Six particles with a power-law potential: the lowest level of each permutation symmetry

Six particles of equal mass move in the three-dimensional continuum at zero total momentum, with H = Σpᵢ²/2m + Σv(rᵢⱼ) over 15 pairs and v(r) = −1/√r. Units are ħ = m = 1. Functions of their positions are sorted by Young diagrams, from the symmetric [6] to the antisymmetric [1,1,1,1,1,1]. Bound the bottom E of the spectrum for each diagram. Which orderings follow?

Bounds and ranges are rounded outwards (lower ends down, upper ends up). Gaps come from the printed numbers.

Pairs. At zero total momentum H is the sum over pairs of ap² + v with a = 2/6 (Hall–Post), so an even pair is above that operator's lowest even level, and an odd pair above its lowest odd one (0 if there is none). These are at least −0.6318 and −0.4134. On average, even pairs outnumber odd ones by the diagram's content, Σ(column − row).
Stars. H is also half the sum, over each choice of a central particle, of the others moving independently around it in ap² + v with a = 1/5 (Lévy-Leblond). They must fill its levels as if each column of the diagram were one kind of fermion. Let Fₙ be the sum of the lowest n states; labels such as 1p count the levels within a partial wave. A column of length n then contributes [(6 − n)Fₙ + nFₙ₋₁]/2. The lowest states are at or above −0.7491 (1s), −0.4901 (1p ×3) and −0.4501 (2s).
diagram | content | even, odd pairs | pairs: E ≥
[6] | 15 | 15, 0 | −9.477
[5,1] | 9 | 12, 3 | −8.822
[4,2] | 5 | 10, 5 | −8.385
[4,1,1] | 3 | 9, 6 | −8.167
[3,3] | 3 | 9, 6 | −8.167
[3,2,1] | 0 | 7.5, 7.5 | −7.839
[3,1,1,1] | −3 | 6, 9 | −7.512
[2,2,2] | −3 | 6, 9 | −7.512
[2,2,1,1] | −5 | 5, 10 | −7.293
[2,1,1,1,1] | −9 | 3, 12 | −6.857
[1,1,1,1,1,1] | −15 | 0, 15 | −6.201
Stars beat pairs for none of these; for [1,1,1,1,1,1] they give 3 F₅ ≥ −8.009.

Upper bounds come from one determinant for each column, a product that has exactly that symmetry because the columns fill nested sets of oscillator orbitals, the lowest being exp(−r²/2s), filled in the order x, y, z, xx, xy, xz, yy, …. With Q quanta, their internal kinetic energy is (Q + 7.5)/2s, and their potential energy is a sum of Talmi integrals Iₖ, the means of v in the densities r²ᵏ exp(−r²/2s). As v is concave in r², any tangent α + λr² lies above it, and that solvable problem bounds E from the same side (envelope theory). The gap to the best lower bound is relative to the size of the lower bound.
diagram | Q | ⟨V⟩ | s | E ≤ | envelope: E ≤ | gap
[6] | 0 | 15I₀ | 1.22 | −9.201 | −7.800 | 2.9%
[5,1] | 1 | 12I₀ + 3I₁ | 1.51 | −8.435 | −7.175 | 4.4%
[4,2] | 2 | (39/4)I₀ + (9/2)I₁ + (3/4)I₂ | 1.83 | −7.802 | −6.663 | 7.0%
[4,1,1] | 2 | 9I₀ + 6I₁ | 1.84 | −7.756 | −6.663 | 5.0%
[3,3] | 3 | (33/4)I₀ + (9/2)I₁ + (9/4)I₂ | 2.16 | −7.279 | −6.232 | 11%
[3,2,1] | 3 | 7I₀ + 7I₁ + I₂ | 2.19 | −7.205 | −6.232 | 8.1%
[3,1,1,1] | 3 | 6I₀ + 9I₁ | 2.2 | −7.147 | −6.232 | 4.9%
[2,2,2] | 4 | 5I₀ + 8I₁ + 2I₂ | 2.57 | −6.706 | −5.866 | 11%
[2,2,1,1] | 4 | (17/4)I₀ + (19/2)I₁ + (5/4)I₂ | 2.59 | −6.663 | −5.866 | 8.6%
[2,1,1,1,1] | 5 | (23/8)I₀ + (95/8)I₁ − (19/8)I₂ + (21/8)I₃ | 2.98 | −6.292 | −5.548 | 8.2%
[1,1,1,1,1,1] | 7 | (29/2)I₁ − 5I₂ + (11/2)I₃ | 3.89 | −5.585 | −5.026 | 9.9%

What follows. The bounds order 38 of the 55 pairs of diagrams, through chains of these steps: [6] is below [5,1]; [5,1] is below [4,2], [4,1,1], [3,3] and [3,2,1]; [4,2] and [4,1,1] are below [3,1,1,1], [2,2,2] and [2,2,1,1]; [3,3], [3,2,1] and [3,1,1,1] are below [2,1,1,1,1]; [2,2,2], [2,2,1,1] and [2,1,1,1,1] are below [1,1,1,1,1,1]. The step from [6] to [5,1] costs between 0.37 and 1.05.